Gap at charge neutrality of a Dirac cone in a square superlattice with plane group p4gm

In the infinite plane, H = σ·p + U + mσz with p = −i∇ and

U = 1.5 C₁ − 0.3 C₂
m = 0.5
C₁ = cos x cos y
C₂ = sin 3x sin 2y − sin 2x sin 3y

The coordinates are the phases of the reciprocal basis vectors b₁ and b₂, the second anticlockwise of the first, and energies are in units of ħ|b₁| times the cone's velocity. Reciprocal vectors G = (h, j) have integer entries, and |G|² = h² + j². Number the bands in order as …, −1, 1, …, continuing from the bare cones. Bound Δ = min E₁(k) − max E₋₁(k).

Bounds, including those on ‖W‖ and |k| below, are rounded outwards (lower ones down, upper ones up). Percentages and bounds on Δ come from the printed numbers.

Subdivision bounds the two entries of W = U + mσz: −1.18 ≤ 0.5 + 1.5 C₁ − 0.3 C₂ ≤ 2.01 and −2.18 ≤ −0.5 + 1.5 C₁ − 0.3 C₂ ≤ 1.01. So ‖W‖ ≤ 2.18.

H has no lowest level, so a truncated matrix A gives no bound by itself. In the window |E| < 0.48, and for |k| ≤ 0.708, an omitted wave keeps a margin d = |G| − 0.708 − 2.18 − 0.48. If every d is positive, the omitted block of H − E has an inverse between ±1/d, even while W is being switched on. So by the Schur complement, with N states kept, bands −1 and 1 lie between levels N/2 and N/2 + 1 of A − R and the same levels of A + R, where R = Σ W|p⟩⟨p|W/d over the omitted states. A bound counts only if it falls inside the window. Where a coarse search puts the edges:

states | least d | E₋₁ at Γ, in A | certified | E₁ at Γ, in A | certified
18 | (√4 − 0.708) − 2.66 ≈ −1.37 | −0.2937 | no bound | 0.2937 | no bound
42 | (√8 − 0.708) − 2.66 ≈ −0.54 | −0.2463 | no bound | 0.2474 | no bound
90 | (√16 − 0.708) − 2.66 ≈ 0.63 | −0.2274 | [−0.237, −0.218] | 0.2233 | [0.205, 0.239]
162 | (√26 − 0.708) − 2.66 ≈ 1.73 | −0.22639 | [−0.22681, −0.22595] | 0.2197 | [0.2186, 0.2207]
274 | (√45 − 0.708) − 2.66 ≈ 3.34 | −0.22628 | [−0.22630, −0.22625] | 0.21932 | [0.21925, 0.21938]

In A, E₋₁ is too low with 18, 42, 90 or 162 states, and E₁ is too high with 18, 42, 90 or 162 states. The lattice's symmetries, with the spin turned to match and time reversed for each reflection, leave 1/8 of the zone, a triangle with corners Γ = (0, 0), X = (1/2, 0) and M = (1/2, 1/2).

k | bare cones | E₋₁ | E₁
Γ | 0, 0 | [−0.227, −0.226] | [0.219, 0.220]
X | −0.50, 0.50 | [−0.361, −0.360] | [0.353, 0.354]
M | −0.71, 0.71 | [−0.414, −0.412] | [0.405, 0.406]

A is affine in k. On a triangle, the top Ritz value of A + R in the centre's states up to band −1 is convex, and so greatest at a corner. Six triangles give E₋₁ ≤ −0.221:

corners | top Ritz value there
Γ, (1/8, 0), (1/16, 1/16) | −0.221, −0.235, −0.231
(1/16, 1/16), (1/8, 0), (1/8, 1/8) | −0.231, −0.235, −0.248
(1/8, 0), (1/4, 0), (1/8, 1/8) | −0.236, −0.267, −0.244
(1/8, 1/8), (1/4, 0), (1/4, 1/4) | −0.247, −0.258, −0.302
(1/4, 0), X, (1/4, 1/4) | −0.265, −0.345, −0.288
(1/4, 1/4), X, M | −0.302, −0.316, −0.385

For E₁, add to A − R a large multiple of the projector on the centre's states up to band −1. By its rank, the least eigenvalue is still at most the level that bounds E₁. That is concave, and so least at a corner. Six triangles give E₁ ≥ 0.214:

corners | least eigenvalue there
Γ, (1/8, 0), (1/16, 1/16) | 0.214, 0.228, 0.224
(1/16, 1/16), (1/8, 0), (1/8, 1/8) | 0.224, 0.228, 0.241
(1/8, 0), (1/4, 0), (1/8, 1/8) | 0.229, 0.260, 0.237
(1/8, 1/8), (1/4, 0), (1/4, 1/4) | 0.240, 0.251, 0.295
(1/4, 0), X, (1/4, 1/4) | 0.258, 0.337, 0.281
(1/4, 1/4), X, M | 0.295, 0.309, 0.377

Conversely, E₋₁ ≥ −0.22630 at Γ and E₁ ≤ 0.21938 there too, so Δ ≤ 0.44568. The slack is the distance to that, as a share of its size. Now bisect the worst cell repeatedly, each half keeping its parent's bound if that is better.

triangles | max E₋₁ ≤ | min E₁ ≥ | Δ ≥ | slack | time
6 + 6 | −0.2218 | 0.2148 | 0.4366 | 2.0% | 2.1 s
24 + 24 | −0.22625 | 0.21925 | 0.44550 | 0.040% | 9.3 s

So 0.44550 ≤ Δ ≤ 0.44568. Discarding the cells whose bounds rule them out puts the maximum within 0.012 of Γ and the minimum within 0.023 of Γ, up to symmetry.